Certified correlations of a spin-½ Heisenberg strip with four sites, one triangle and one square per cell

Each cell n ∈ ℤ has spins aₙ, bₙ, cₙ and dₙ of length ½ (ħ = 1), and

H = Σₙ [aₙ·bₙ − 2 (aₙ·cₙ + bₙ·cₙ) + bₙ·dₙ + cₙ·aₙ₊₁ + dₙ·aₙ₊₁].

Bound the mean of O = aₙ·cₙ, averaged over n, in every ground state, and then other correlations.

Bounds, including those on probabilities, are rounded outwards (lower ones down, upper ones up). Widths and probabilities come from the printed bounds.

The spectrum of O runs from −0.75 to 0.25. A matrix-product state of bond dimension χ = 48 has energy at most U = −1.9064 per cell. A ground state of H is a trial state for H + tΣₙO, so if that operator's energy is at least L(t), then t⟨O⟩ ≥ L(t) − U.

For t = 2, that operator is the sum of the translates of

K = 0.465 a₁·b₁ + 0.535 a₂·b₂ − 2 b₁·c₁ + b₁·d₁ + c₁·a₂ + d₁·a₂.

The sectors of K begin at −1.7976 for total spin 0, −1.7977 for 1, −1.263 for 2 and 0.5 for 3. So ⟨O⟩ ≥ (−1.798 + 1.9064)/2 ≥ 0.054.

Averaged over translations, any state's density matrix on the consecutive sites a₁, b₁, c₁, d₁, a₂, b₂, c₂, d₂, a₃, b₃, c₃ (written a₁…c₃) has equal marginals on its first and last seven spins. Minimizing the energy over all such matrices, at round values of t picked with hindsight from the optimization below, gives:

t | L(t) | ⟨O⟩
−2 | −2.327 | ≤ 0.211
−1 | −2.116 | ≤ 0.210
−0.5 | −2.017 | ≤ 0.222
0.5 | −1.844 | ≥ 0.124
1 | −1.778 | ≥ 0.128
2 | −1.748 | ≥ 0.079

With t optimized for each side, and shown rounded, the interval closes as follows. Each row rests on separate certificates, which are not printed. Widths are fractions of the operator's spectral range.

best cluster tried of each length, by L(0) | L(0) | best t (lower, upper) | ⟨O⟩ | width | time
a₁…a₂ | −2.057 | 1.455, −6.5 | −0.032 to 0.242 | 27% | 0.2 s
a₁…b₂ | −2.015 | 1.569, −6.3 | 0.062 to 0.242 | 18% | 0.05 s
c₁…a₃ | −1.983 | 1.284, −4.8 | 0.098 to 0.240 | 14% | 0.06 s
a₁…d₂ | −1.982 | 1.48, −5.0 | 0.106 to 0.239 | 13% | 0.1 s
c₁…c₃ | −1.940 | 1.0, −1.9 | 0.118 to 0.222 | 10% | 0.2 s
c₁…d₃ | −1.935 | 0.91, −1.8 | 0.126 to 0.220 | 9.4% | 0.5 s
a₁…c₃ | −1.926 | 0.79, −1.2 | 0.130 to 0.209 | 7.9% | 2 s

Without any U, a₁…c₃ allows −0.75 to 0.25; with U = −1.258 (χ = 1), −0.234 to 0.25; with U = −1.746 (χ = 2), 0.009 to 0.249; with U = −1.862 (χ = 4), 0.088 to 0.230; with U = −1.8996 (χ = 8), 0.122 to 0.213.

The same method bounds other means. The last two columns, from the density matrix that gives L(0) and from the trial state, are uncertified.

operator | spectral range | proved on a₁…c₃ | width | at L(0) | trial state
aₙ·bₙ | 1 | −0.295 to −0.095 | 20% | −0.197 | −0.188
aₙ·cₙ | 1 | 0.130 to 0.209 | 7.9% | 0.174 | 0.170
bₙ·cₙ | 1 | −0.010 to 0.111 | 12% | 0.054 | 0.059
bₙ·dₙ | 1 | −0.709 to −0.539 | 17% | −0.642 | −0.651
cₙ·aₙ₊₁ | 1 | −0.577 to −0.367 | 21% | −0.476 | −0.478
dₙ·aₙ₊₁ | 1 | −0.288 to −0.024 | 26% | −0.155 | −0.133
cₙ·dₙ | 1 | −0.093 to 0.070 | 16% | −0.008 | −0.019
dₙ·bₙ₊₁ | 1 | −0.044 to 0.134 | 18% | 0.054 | 0.047
aₙ·dₙ | 1 | 0.091 to 0.202 | 11% | 0.155 | 0.150

These averages over n have consequences. The spins bₙ and dₙ are entangled for at least some n, as −0.539 < −0.25, the limit for separable states, and form a singlet with mean probability 78.9 to 95.9%. The spins cₙ and aₙ₊₁ are entangled for at least some n, as −0.367 < −0.25, and form a singlet with mean probability 61.7 to 82.7%. The signs of ⟨bₙ·cₙ⟩, ⟨cₙ·dₙ⟩ and ⟨dₙ·bₙ₊₁⟩ stay open.